Glauber dynamics of the three-state Potts model on the honeycomb bilayer

Every site of the honeycomb bilayer (each site has 3 in-plane bonds and 1 interlayer bond) has a colour a, b or c. A configuration's weight has a factor 4/3 per in-plane bond with equal colours and 2/5 per interlayer bond with equal colours. At rate 1 each site is redrawn given the rest. Bound the generator's least nonzero decay rate Δ, for all large periodic systems whose sides are multiples of 6 cells.

All bounds and ranges are rounded outwards (lower limits down, upper ones up). The percentage width comes from the printed bounds.

Dobrushin's bound. A one-site difference between two coupled copies heals at rate 1. It spreads to a neighbour no faster than its influence, the total variation by which it changes that neighbour's law. So Δ ≥ 1 − Σ influence. Throughout, outside neighbours are treated as independent, even if shared or adjacent, which only adds cases. A site's law, as one neighbour (the partner) changes, with one row for each value of its odds, up to symmetry:
other neighbours | odds a:b:c without the partner | odds if the partner is a, b, c | influence (decimals rounded up)
in-plane bond:
in-plane ab, interlayer c | 10:10:3 | 40:30:9, 30:40:9, 5:5:2 | 10/79
in-plane ab, interlayer a | 8:20:15 | 32:60:45, 24:80:45, 2:5:5 | 215/1788
in-plane aa, interlayer b | 80:18:45 | 320:54:135, 80:24:45, 40:9:30 | 0.1224
in-plane aa, interlayer a | 32:45:45 | 128:135:135, 32:60:45, 32:45:60 | 15/137
interlayer bond:
in-plane abc | 1:1:1 | 2:5:5, 5:2:5, 5:5:2 | 1/4
in-plane aab | 16:12:9 | 32:60:45, 80:24:45, 40:30:9 | 0.3034
in-plane aaa | 64:27:27 | 128:135:135, 320:54:135, 320:135:54 | 0.3071
With the largest influences rounded up, 1 − (3·10/79 + 1·0.3071) gives Δ ≥ 0.313.

Pairs. Minus the generator is a sum H of projectors hₓ = 1 − (conditional average over site x), which commute unless adjacent, so H² ≥ H + Σ{h,h′} over bonds. Also {h,h′} ≥ −c(h + h′), with c the two sites' maximal correlation given the rest. The largest distinct values:
bond | their odds without each other | joint weights | c²
in-plane | 10:10:3, 10:10:3 | [[200,150,45], [150,200,45], [45,45,18]] | 100/6241
interlayer | 64:27:27, 64:27:27 | [[8192,8640,8640], [8640,1458,3645], [8640,3645,1458]] | 0.0943
So the largest c on each bond equals the largest influence, and this gains nothing on Dobrushin.

Clusters. A semidefinite program shares the products in H² among the connected sets of k sites, so that each set's Σb{h,h′} + Σah is ≥ 0 for every boundary. Then Δ ≥ 1 − Σa, summed over the sets that contain a site.
k | shapes | boundary cases | Δ ≥ (each a constant) | Δ ≥ (each a depends on the neighbours) | unknowns in the latter | seconds
2 | 2 | 226 | 0.313 | 0.379 | 84 | 0.2

Upper bound. Δ ≤ ⟨H²⟩/⟨H⟩ for any test function. Take Σεₓuₓ, with u = 1, 0, 0 on a, b, c and ε changing sign across interlayer bonds only. With dₓ = hₓuₓ, the ratio is 1 + 2Σ_bonds Re(ε*ε′)⟨dd′⟩/Σ_sites |ε|²⟨d²⟩. Each average lies between its extremes over all boundary conditions of a surrounding patch:
patch | ⟨d²⟩ | ⟨dd′⟩ in-plane | ⟨dd′⟩ interlayer | Δ ≤
8 sites (0.03 s) | 0.188 to 0.215 | −0.022 to −0.0139 | 0.0459 to 0.052 | 0.593
10 sites (0.04 s) | 0.189 to 0.213 | −0.0212 to −0.0154 | 0.0464 to 0.0515 | 0.566
12 sites (0.2 s) | 0.19 to 0.211 | −0.0204 to −0.017 | 0.0467 to 0.0511 | 0.537
Per cell, the last is 1 + (−12·0.017 − 4·0.0467)/(4·0.211). So 0.379 ≤ Δ ≤ 0.537, a width of 29% of the upper bound.